Bounds on the magnetization curve of the spin-3/2 Heisenberg antiferromagnet on a six-coordinated hexagonal net, J = (3/4, 1)

Spins 3/2 sit on an infinite six-coordinated hexagonal net. Its 3D cell has six sites (A1 to A6), and A2(0,1,0) is A2 shifted by (0,1,0) cells. Each cell's 18 bonds form two symmetry classes:
class 1, J₁ = 3/4: A1–A2, A1–A2(0,1,0), A1–A3, A1–A3(1,1,0), A2–A3, A2–A3(1,0,0), A4–A5, A4–A5(−1,0,0), A4–A6, A4–A6(−1,−1,0), A5–A6, A5–A6(0,−1,0) (making sheets)
class 2, J₂ = 1: A1–A4(1,1,1), A1–A5, A2–A4, A2–A6(0,−1,1), A3–A5(−1,0,1), A3–A6 (making chains)
H = Σ J Sᵢ·Sⱼ − h Σ Sᶻᵢ counts each bond once, with ħ = 1. Bound the ground-state energy per site e at every h ≥ 0, and the field h* at which all spins become polarized.

Decimal bounds and ranges are rounded outwards (lower ends down, upper ends up). Gaps and the trial energy's size come from the rounded bounds.

Let c₁, c₂ be the mean of ⟨S·S⟩ over each class, and m that of ⟨Sᶻ⟩. Then e = (3/2)c₁ + c₂ − hm. A piece with total spin T has Tᶻ ≤ T, so any rising line under its levels, plotted against T, is an operator inequality in Tᶻ. Averaged over the piece's symmetry copies, it holds for these means in any state. S₁, S₂, … are a piece's spins as listed, and a sum of spins shares its letter with its quantum number.

The bond A1–A2 has levels −15/4, −11/4, −3/4, 9/4 at T = 0, 1, 2, 3, so c₁ ≥ max[−15/4, 2m − 15/4, 4m − 19/4, 6m − 27/4].
The bond A1–A4(1,1,1) likewise gives c₂ ≥ max[−15/4, 2m − 15/4, 4m − 19/4, 6m − 27/4].
(a) On the triangle {A1, A2, A3}, T = S₁+S₂+S₃ gives S₁·S₂ + S₁·S₃ + S₂·S₃ = (1/2)T(T+1) − 45/8. Its lowest level for each T is −21/4, −15/4, −5/4, 9/4, 27/4 at T = 1/2, 3/2, 5/2, 7/2, 9/2, and Tᶻ averages to 3m. So
  3c₁ ≥ max[−21/4, (9/2)m − 6, (15/2)m − 15/2, (21/2)m − 10, (27/2)m − 27/2].
(b) On the 5-site piece {A1, A5, A4(1,1,1), A2, A3}, K = S₄+S₅, L = S₂+S₃+K and T = S₁+L give 4S₁·L + 3S₄·S₅ = 2T(T+1) − 2L(L+1) + (3/2)K(K+1) − 75/4. Its lowest level for each T is −117/4, −141/4, −153/4, −153/4, −141/4, −53/4, 51/4, 171/4 at T = 1/2, 3/2, 5/2, 7/2, 9/2, 11/2, 13/2, 15/2, and Tᶻ averages to 5m. So
  11c₁ + 8c₂ ≥ max[−153/4, 15m − 195/4, 110m − 537/4, 130m − 625/4, 150m − 729/4].

Minimizing e under these, with c₁ ≤ 9/4, c₂ ≤ 9/4 and |m| ≤ 3/2, gives a broken line:
h | optimal c₁, c₂ | optimal m | e ≥
0 to 3/16 | −7/4, −19/8 | 1/6 | −5 − (1/6)h
3/16 to 17/4 | −71/52, −151/52 | 11/26 | −515/104 − (11/26)h
17/4 to 31/4 | −5/4, −11/4 | 1/2 | −37/8 − (1/2)h
31/4 to 37/4 | −5/12, −17/12 | 5/6 | −49/24 − (5/6)h
37/4 to 45/4 | 1/6, −3/4 | 1 | −1/2 − h
45/4 to 51/4 | 3/4, 1/4 | 7/6 | 11/8 − (7/6)h
above 51/4 | 9/4, 9/4 | 3/2 | 45/8 − (3/2)h
As e is concave in h, and its slope is at least −3/2, only the corners need proof, each by a positive combination of the inequalities. For example:
  h = 0: e = (1/8)c₁ + (1/8)(11c₁ + 8c₂) ≥ −7/32 − 153/32 = −5
  h = 31/4: e = (c₂ − 4m) + (3/4)(2c₁ − 5m) ≥ −19/4 − 15/4 = −17/2
  h = 51/4: e = (c₂ − 6m) + (3/4)(2c₁ − 9m) ≥ −27/4 − 27/4 = −27/2

Trial states give upper bounds. In the cone state the spins have azimuth 0° at A1, 120° at A2, 240° at A3, 300° at A4, 180° at A5, 60° at A6, advancing by 0°, 0° and 240° per cell along the axes, and one polar angle θ. So e ≤ −(63/16) sin²θ + (45/8) cos²θ − (3/2)h cos θ, which is least at cos θ = (4/51)h, up to 1.
State 1 has all spins up: c₁ = 9/4, c₂ = 9/4 and m = 3/2, so e ≤ 45/8 − (3/2)h.

The pieces are added one at a time below. Gaps are relative to 3.937, the size of the trial energy at h = 0. The last column is what the inequalities allow once e is at most the trial energy, before that is rounded.
h | e ≥ from bonds | with (a) | with (b) | e ≤ | gap | m over its saturated value
0 | −9.375 | −6.375 | −5.000 | −3.937 (cone) | 27% | ≤ 0.40
2 | −9.375 | −6.375 | −5.799 | −4.172 (cone) | 41% | ≤ 0.51
4 | −9.375 | −6.709 | −6.645 | −4.878 (cone) | 45% | ≤ 0.62
6 | −9.875 | −7.625 | −7.625 | −6.055 (cone) | 40% | 0.11 to 0.73
8 | −10.875 | −8.709 | −8.709 | −7.702 (cone) | 26% | 0.22 to 0.82
10 | −11.875 | −10.500 | −10.500 | −9.819 (cone) | 17% | 0.39 to 0.90
12 | −13.875 | −12.625 | −12.625 | −12.408 (cone) | 5.5% | 0.64 to 0.98

Above h = 51/4 the lower bound equals the polarized state's energy, so h* ≤ 51/4 = 12.75. The cone is lower than that state up to h = 51/4. So h* = 51/4 exactly.